The 1sσ level of NBe¹⁰⁺ at R = 0.12 bohr

An electron in ℝ³ has H = −½Δ − 7/r_A − 4/r_B in atomic units, with A and B fixed 0.12 apart. In ξ = (r_A+r_B)/0.12 and η = (r_B−r_A)/0.12, 1sσ has axial angular momentum m = 0, no node in ξ and no node in η. We enclose the 1sσ eigenvalue E.

Bounds are rounded outwards (lower ones down, upper ones up). Gaps and percentages come from the printed numbers, unless stated otherwise.

At R = 0 the level is the 1s state of charge 11, at −121/2. At large R, 1sσ becomes A's n = 1 parabolic state with n₁ = 0, n₂ = 0, at −49/2.

With E = −(1250/9)p², 2r_Ar_B(H−E) splits into
X = −∂(ξ²−1)∂ + p²(ξ²−1) − 1.32ξ on ξ > 1 and Y = −∂(1−η²)∂ + p²(1−η²) − 0.36η on |η| < 1.
Let α be X's lowest eigenvalue, and β Y's lowest. Both grow with p, and they cancel at the p of 1sσ. So any p and λ with α ≥ λ ≥ −β prove E ≥ −(1250/9)p², and the reverse inequalities prove the reverse.

For a lower bound take p = 0.604 and λ = −0.21, and put ν = 1.32/2p = 165/151 and x = 1.208(ξ−1). Expand in Laguerre functions, f = e^(−x/2) Σ cₖLₖ(x). X is the diagonal 2.416(k+1/2) − ν(ν−1) − 1.32, plus D†D with D = x d/dx + x/2 − 14/151. D†D is a sum of squares that link neighbouring k. Dropping the squares that reach k ≥ 2 can only lower X + 0.21. It leaves a diagonal tail ≥ 4.82 and this form, exact in the proof and rounded here:
−0.003311c₀² + 2.413c₁² + (0.09272c₀ + c₁)².
Gaussian elimination, here and below on the exact form, gives the pivots 0.00528 (c₀), 1.79 (c₁). Each negative one counts an eigenvalue under λ, and with no negative pivot, α ≥ −0.21.

On series Σ (2l+1)uₗPₗ(η) of Legendre polynomials, Y − 0.21 has the form Σ [(2l+1)(l²+l−0.57)uₗ² + 0.36(l+1)(uₗ−uₗ₊₁)² + 0.364816(l+1)(l+2)(uₗ−uₗ₊₂)²/(2l+3)]. Dropping the squares that reach l ≥ 4 leaves a tail ≥ 19.43 and this symmetric 4×4 band matrix:
l | diagonal | to l+1 | to l+2 | pivot
0 | 0.03321 | −0.36 | −0.2432 | 0.0332
1 | 5.808 | −0.72 | −0.4378 | 1.91
2 | 29.19 | −1.08 | – | 21.5
3 | 81.53 | – | – | 81.3
With no negative pivot, β ≥ 0.21 and E ≥ −(1250/9)(0.604)² ≥ −50.67.

For an upper bound keep every square, but set the coefficients with k ≥ 2 or l ≥ 4 to zero, which can only raise α and β. At p = 0.6, λ = −0.217 and ν = 11/10, X + 0.217 gives
−0.013c₀² + 2.387c₁² + (0.1c₀ + c₁)² + (−0.9c₁)²,
which is about −0.0030 at (c₀, c₁) = (1, 0), so α < −0.217. Y − 0.217 gives Σ [(2l+1)(l²+l−0.577)uₗ² + 0.36(l+1)(uₗ−uₗ₊₁)² + 0.36(l+1)(l+2)(uₗ−uₗ₊₂)²/(2l+3)], which is about −21 at (u₀, u₁, u₂, u₃) = (100, 6, 1, 0). So β < 0.217 and E < −50.00.

Keeping N Laguerre and L Legendre terms, and tuning p, gives these bounds on E. The spreads are the distances between the two bounds on α, and on β, at the true p.
N | L | α spread | β spread | lower | upper | gap/(−E) | time
0 | 0 | – | – | −83.8 | none | – | 5 ms
2 | 2 | 0.0005 | 0.2 | −61.8 | −50.1 | 23% | 7 ms
2 | 4 | 0.0005 | 6×10⁻⁵ | −50.289 | −50.267 | 0.044% | 6 ms
3 | 4 | 7×10⁻⁵ | 6×10⁻⁵ | −50.2769 | −50.2723 | 0.0092% | 6 ms
4 | 6 | 1×10⁻⁵ | 1×10⁻⁹ | −50.27346 | −50.27302 | 0.00088% | 6 ms
5 | 6 | 3×10⁻⁶ | 1×10⁻⁹ | −50.273242 | −50.273147 | 0.00019% | 6 ms
6 | 6 | 7×10⁻⁷ | 1×10⁻⁹ | −50.273199 | −50.273174 | 5.0×10⁻⁵% | 6 ms
8 | 6 | 6×10⁻⁸ | 1×10⁻⁹ | −50.2731851 | −50.2731827 | 4.8×10⁻⁶% | 7 ms
The first row, with no squares, solves 2p + 0.66/p − 0.4356/p² = 1.68. With long cuts but one whole group of squares omitted, the bound is −63.6 without 0.36(1−η) (27% too low), −61.7 without p²(1−η²) (23% too low) and −50.51 without D†D (0.47% too low).

Uncertified, the eigenfunctions of X and Y for 1sσ have ⟨ξ⟩ = 1.873, ⟨ξ²⟩ = 4.256, ⟨η⟩ = 0.128 and ⟨η²⟩ = 0.349. So ⟨1/r_A⟩ = (50/3)(1.873 + 0.128)/(4.256 − 0.349) = 8.54, ⟨1/r_B⟩ = (50/3)(1.873 − 0.128)/(4.256 − 0.349) = 7.44. Their unrounded values give ⟨−½Δ⟩ = 39.3 and, by the virial theorem, dE/dR = 92.

Changing the number of ξ nodes from 0, cuts that reach a gap of 0.01% before rounding give:
level | ξ, η nodes | p | N | L | E
1sσ | 0, 0 | 0.60 | 3 | 4 | [−50.277, −50.272]
2sσ | 1, 0 | 0.31 | 5 | 4 | [−13.753, −13.752]
3sσ | 2, 0 | 0.21 | 9 | 3 | [−6.3062, −6.3057]
4sσ | 3, 0 | 0.16 | 22 | 3 | [−3.6036, −3.6034]
5sσ | 4, 0 | 0.13 | 43 | 3 | [−2.3284, −2.3283]
Written as −121/(2(n−δ)²), their midpoints have the quantum defects δ ≈ −0.097, −0.097, −0.097, −0.097 and −0.097.